Density-matrix bounds for the H₆²⁺ prism as it expands, (4e, 6o)

The 6 protons form a triangular prism, whose edges all have the length r = 0.8, 1, 1.3, 1.6, 2, 2.5 and 3 Å. At each point H is the Coulomb Hamiltonian of 4 electrons in the 6 natural orbitals of a ¹A₁ CASSCF/6-31G solution. This finite model is defined by its integrals in double precision, and its lower bounds say nothing about the continuum.

Orbitals at 1 Å (C2v labels; main atomic weights):
1 (a₁), 2 (b₂): σ
3 (a₁): mixed; H3/H6 1s 65%, H1/H2/H4/H5 1s 32%
4 (b₁): mixed; H1/H2/H4/H5 1s 97%
5 (a₂): σ*
6 (b₂): σ*; H3/H6 1s 66%, H1/H2/H4/H5 1s 33%

E(r) is H's lowest singlet eigenvalue, in millihartree (mEh) from −1.752 hartree. The correlation energy will mean its depth below the restricted Hartree–Fock solution of H that is reached from Φ, the closed-shell determinant of these orbitals with most weight in that state. How do the lower bounds hold up along this path, and do MP2 or coupled cluster fall below them?

Energy bounds are rounded outwards (lower ones down, upper ones up), and MP2, CCSD and CCSD(T) energies towards E. The bounds' gaps, and the percentages that follow, come from the printed numbers.

⟨H⟩ is linear in the one- and two-electron density matrices (the moments), so its minimum under conditions that every state obeys is a lower bound, here certified in interval arithmetic. The minimizing moments are called the optimum. With annihilators a, occupations n = a†a and their total N, ⟨B†B⟩ ≥ 0 for any linear combination B of monomials aa (D), a†a† (Q) or a†a (G). For aaa (T1) or a†aa (T2), the three-electron terms cancel in ⟨B†B + BB†⟩ ≥ 0. The moments are spin-invariant, and obey the sum rules ⟨X(N − 4)⟩ = ⟨XS_z⟩ = 0 for X = 1 or a†a.

Full CI gives the trial state Ψ (¹A₁), which is numerically exact, so the gaps below are the lower bounds' own slack.
r | natural occupations | weight of Φ | correlation energy | E ≤
0.8 Å | 1.97 1.94 0.03 0.03 0.01 0.01 | 0.96 | 72.6 | 228.071
1 Å | 1.96 1.91 0.05 0.05 0.02 0.02 | 0.93 | 84.3 | −84.161
1.3 Å | 1.92 1.85 0.08 0.08 0.03 0.03 | 0.89 | 98.6 | −223.543
1.6 Å | 1.88 1.79 0.11 0.11 0.05 0.05 | 0.84 | 113 | −254.982
2 Å | 1.80 1.69 0.17 0.17 0.09 0.09 | 0.76 | 140 | −232.634
2.5 Å | 1.64 1.55 0.25 0.25 0.15 0.15 | 0.64 | 190 | −185.59
3 Å | 1.45 1.42 0.33 0.33 0.23 0.23 | 0.53 | 246 | −157.49

Lower bounds, with each gap as a share of the correlation energy:
r | DQ | DQG | DQG+T1 | DQG+T1+T2
0.8 Å | 151.3 (106%) | 225.90 (3.0%) | 226.331 (2.4%) | 228.025 (0.063%)
1 Å | −160.9 (91%) | −87.56 (4.0%) | −86.84 (3.2%) | −84.263 (0.12%)
1.3 Å | −299.8 (77%) | −229.08 (5.6%) | −227.67 (4.2%) | −223.800 (0.26%)
1.6 Å | −339.8 (75%) | −262.72 (6.8%) | −260.75 (5.1%) | −255.482 (0.44%)
2 Å | −347.2 (82%) | −243.65 (7.9%) | −241.37 (6.2%) | −233.678 (0.75%)
2.5 Å | −324.1 (73%) | −199.33 (7.2%) | −198.01 (6.5%) | −187.60 (1.1%)
3 Å | −296.6 (57%) | −171.08 (5.5%) | −170.86 (5.4%) | −161.20 (1.5%)
mean seconds | 0.06 | 0.1 | 0.2 | 0.6

Next is the DQG optimum, uncertified. An eigenvalue is the least value of a condition's mean square over B with coefficients of norm 1 (– if above −10⁻⁵). At 3 Å another singlet is so close that the optimum may resemble a mixture of states.
r | DQG gap | largest difference from Ψ's occupations | T1 eigenvalue | T2 eigenvalue | gap closed by T1
0.8 Å | 2.171 | 0.0082 | −0.0022 | −0.0031 | 20%
1 Å | 3.399 | 0.019 | −0.0030 | −0.0047 | 21%
1.3 Å | 5.537 | 0.044 | −0.0057 | −0.010 | 25%
1.6 Å | 7.738 | 0.072 | −0.011 | −0.018 | 25%
2 Å | 11.016 | 0.12 | −0.015 | −0.032 | 21%
2.5 Å | 13.74 | 0.16 | −0.019 | −0.051 | 9.6%
3 Å | 13.59 | 0.16 | −0.017 | −0.087 | 1.6%

At 0.8 Å, Ψ has the leading weights |220000⟩ 0.957, |202000⟩ 0.0094, |200200⟩ 0.0094 (digits are occupations of that point's natural orbitals, in order). The DQG optimum violates T1, for example on orbitals 1, 2 [σ], 3, 4 [mixed] and 6 [σ*]. Take B₁ = a₆↓a₄↑a₃↑, B₂ = a₄↑a₂↓a₁↑ and B₃ = a₄↓a₂↑a₁↑, with {B₁†, B₃} = 0 (braces are anticommutators).
rounded mean of | Ψ | DQG
{B₁†, B₁} = n₃↑n₄↑n₆↓ + (1−n₃↑)(1−n₄↑)(1−n₆↓) = 1 − n₃↑ − n₄↑ − n₆↓ + n₃↑n₄↑ + n₃↑n₆↓ + n₄↑n₆↓ | 0.9656 | 0.9635
{B₂†, B₂} = n₁↑n₂↓n₄↑ + (1−n₁↑)(1−n₂↓)(1−n₄↑) | 0.0053 | 0.0034
{B₃†, B₃} = n₁↑n₂↑n₄↓ + (1−n₁↑)(1−n₂↑)(1−n₄↓) | 0.0012 | 0.0013
{B₁†, B₂} = −[n₄↑ + (1−n₄↑)]a†₃↑a†₆↓a₂↓a₁↑ = −a†₃↑a†₆↓a₂↓a₁↑ | −0.0486 | −0.0507
{B₂†, B₃} = [n₁↑ + (1−n₁↑)]a†₂↓a†₄↑a₄↓a₂↑ = a†₂↓a†₄↑a₄↓a₂↑ | 0.0011 | 0.0020
For B = B₁ + 13B₂ − 11B₃, the last column gives ⟨B†B + BB†⟩ = 0.9635 + 169×0.0034 + 121×0.0013 − 26×0.0507 − 286×0.0020 = −0.1948, against 0.4283 in Ψ. Alone, this 3×3 block gives E ≥ 225.94, closing 1.8% of the gap.

At 1 Å, Ψ has the leading weights |220000⟩ 0.934, |202000⟩ 0.014, |200200⟩ 0.014. The DQG optimum violates T1, for example on orbitals 1, 2 [σ], 3, 4 [mixed] and 5, 6 [σ*]. Take B₁ = a₆↑a₃↓a₃↑, B₂ = a₅↑a₄↓a₃↑, B₃ = a₅↓a₄↑a₃↑ and B₄ = a₃↑a₂↓a₁↑.
rounded mean of | Ψ | DQG
{B₁†, B₁} = n₃↑n₃↓n₆↑ + (1−n₃↑)(1−n₃↓)(1−n₆↑) = 1 − n₃↑ − n₃↓ − n₆↑ + n₃↑n₃↓ + n₃↑n₆↑ + n₃↓n₆↑ | 0.9669 | 0.9615
{B₂†, B₂} = n₃↑n₄↓n₅↑ + (1−n₃↑)(1−n₄↓)(1−n₅↑) | 0.9487 | 0.9449
{B₃†, B₃} = n₃↑n₄↑n₅↓ + (1−n₃↑)(1−n₄↑)(1−n₅↓) | 0.9487 | 0.9427
{B₄†, B₄} = n₁↑n₂↓n₃↑ + (1−n₁↑)(1−n₂↓)(1−n₃↑) | 0.0091 | 0.0067
{B₁†, B₂} = [n₃↑ + (1−n₃↑)]a†₃↓a†₆↑a₅↑a₄↓ = a†₃↓a†₆↑a₅↑a₄↓ | −0.0056 | −0.0062
{B₁†, B₃} = [n₃↑ + (1−n₃↑)]a†₃↓a†₆↑a₅↓a₄↑ = a†₃↓a†₆↑a₅↓a₄↑ | 0.0052 | 0.0056
{B₁†, B₄} = [n₃↑ + (1−n₃↑)]a†₃↓a†₆↑a₂↓a₁↑ = a†₃↓a†₆↑a₂↓a₁↑ | 0.0403 | 0.0401
{B₂†, B₃} = [n₃↑ + (1−n₃↑)]a†₄↓a†₅↑a₅↓a₄↑ = a†₄↓a†₅↑a₅↓a₄↑ | −0.0051 | −0.0056
{B₂†, B₄} = [n₃↑ + (1−n₃↑)]a†₄↓a†₅↑a₂↓a₁↑ = a†₄↓a†₅↑a₂↓a₁↑ | −0.0403 | −0.0401
{B₃†, B₄} = [n₃↑ + (1−n₃↑)]a†₄↑a†₅↓a₂↓a₁↑ = a†₄↑a†₅↓a₂↓a₁↑ | 0.0612 | 0.0658
For B = B₁ − B₂ + 2B₃ − 23B₄, the last column gives ⟨B†B + BB†⟩ = 0.9615 + 0.9449 + 4×0.9427 + 529×0.0067 + 2×0.0062 + 4×0.0056 − 46×0.0401 + 4×0.0056 − 46×0.0401 − 92×0.0658 = −0.4641, against 1.2387 in Ψ. Alone, this 4×4 block gives E ≥ −87.51, closing 1.5% of the gap.

That optimum also violates T2, for example on orbitals 1, 2 [σ] and 3, 4 [mixed]. Take B₁ = a†₄↓a₄↑a₁↑, B₂ = a†₃↓a₃↑a₁↑ and B₃ = a†₂↓a₂↑a₁↑.
rounded mean of | Ψ | DQG
{B₁†, B₁} = n₁↑n₄↑(1−n₄↓) + (1−n₁↑)(1−n₄↑)n₄↓ = n₄↓ + n₁↑n₄↑ − n₁↑n₄↓ − n₄↑n₄↓ | 0.0034 | 0.0038
{B₂†, B₂} = n₁↑n₃↑(1−n₃↓) + (1−n₁↑)(1−n₃↑)n₃↓ | 0.0034 | 0.0038
{B₃†, B₃} = n₁↑n₂↑(1−n₂↓) + (1−n₁↑)(1−n₂↑)n₂↓ | 0.0019 | 0.0019
{B₁†, B₂} = [n₁↑ + (1−n₁↑)]a†₃↓a†₄↑a₄↓a₃↑ = a†₃↓a†₄↑a₄↓a₃↑ | −0.0001 | −0.0017
{B₁†, B₃} = [n₁↑ + (1−n₁↑)]a†₂↓a†₄↑a₄↓a₂↑ = a†₂↓a†₄↑a₄↓a₂↑ | 0.0017 | 0.0030
{B₂†, B₃} = [n₁↑ + (1−n₁↑)]a†₂↓a†₃↑a₃↓a₂↑ = a†₂↓a†₃↑a₃↓a₂↑ | 0.0017 | 0.0030
For B = B₁ + B₂ − B₃, the last column gives ⟨B†B + BB†⟩ = 0.0038 + 0.0038 + 0.0019 − 2×0.0017 − 2×0.0030 − 2×0.0030 = −0.0059, against 0.0017 in Ψ. Alone, this 3×3 block gives E ≥ −87.51, closing 1.5% of the gap.

At 2.5 Å, where the DQG gap is largest in mEh, Ψ has the leading weights |220000⟩ 0.643, |110110⟩ 0.074, |111001⟩ 0.074. The DQG optimum violates T2, for example on orbitals 1, 2 [σ], 4 [mixed] and 5 [σ*]. Take B₁ = a†₅↓a₄↑a₂↑ and B₂ = a†₂↓a₂↑a₁↑.
rounded mean of | Ψ | DQG
{B₁†, B₁} = n₂↑n₄↑(1−n₅↓) + (1−n₂↑)(1−n₄↑)n₅↓ = n₅↓ + n₂↑n₄↑ − n₂↑n₅↓ − n₄↑n₅↓ | 0.039 | 0.039
{B₂†, B₂} = n₁↑n₂↑(1−n₂↓) + (1−n₁↑)(1−n₂↑)n₂↓ | 0.010 | −0.003
{B₁†, B₂} = −[n₂↑ + (1−n₂↑)]a†₂↓a†₄↑a₅↓a₁↑ = −a†₂↓a†₄↑a₅↓a₁↑ | 0.011 | 0.020
The last column's −0.003 for B₂ is already impossible, and the cross term makes it worse. For B = B₁ − 2B₂, ⟨B†B + BB†⟩ = 0.039 − 4×0.003 − 4×0.020 = −0.053, against 0.035 in Ψ. Alone, this 2×2 block gives E ≥ −199.28, closing 0.4% of the gap.

MP2, CCSD (iterated from the CISD amplitudes) and CCSD(T) are floating-point values for the same H, on the restricted Hartree–Fock solution that Φ relaxes to.
r | HOMO–LUMO gap (hartree) | MP2 | CCSD | CCSD(T)
0.8 Å | 0.71 | 248.5 | 228.52 | 228.214
1 Å | 0.59 | −58.7 | −83.42 | −83.92
1.3 Å | 0.45 | −191.1 | −222.29 | −223.10
1.6 Å | 0.37 | −216.4 | −253.11 | −254.29
2 Å | 0.30 | −185.3 | −229.7 | −231.48
2.5 Å | 0.24 | −131.6 | −181.0 | −183.68
3 Å | 0.19 | −115.7 | −151.1 | −154.6
All the values shown lie above the upper bounds, and so above E.

One point's lower bound and another's upper bound enclose E(3 Å) − E(1.6 Å), which the trial energies put at 97.492.
conditions | at least | at most | width over that
DQG | −171.08 − (−254.982) = 83.902 | −157.49 − (−262.72) = 105.23 | 22%
DQG+T1 | −170.86 − (−254.982) = 84.122 | −157.49 − (−260.75) = 103.26 | 20%
DQG+T1+T2 | −161.20 − (−254.982) = 93.782 | −157.49 − (−255.482) = 97.992 | 4.3%
DQG proves that 1.6 Å is the lowest of these points in this orbital space, whereas DQ cannot rule out 1.3 Å, 2 Å, 2.5 Å or 3 Å.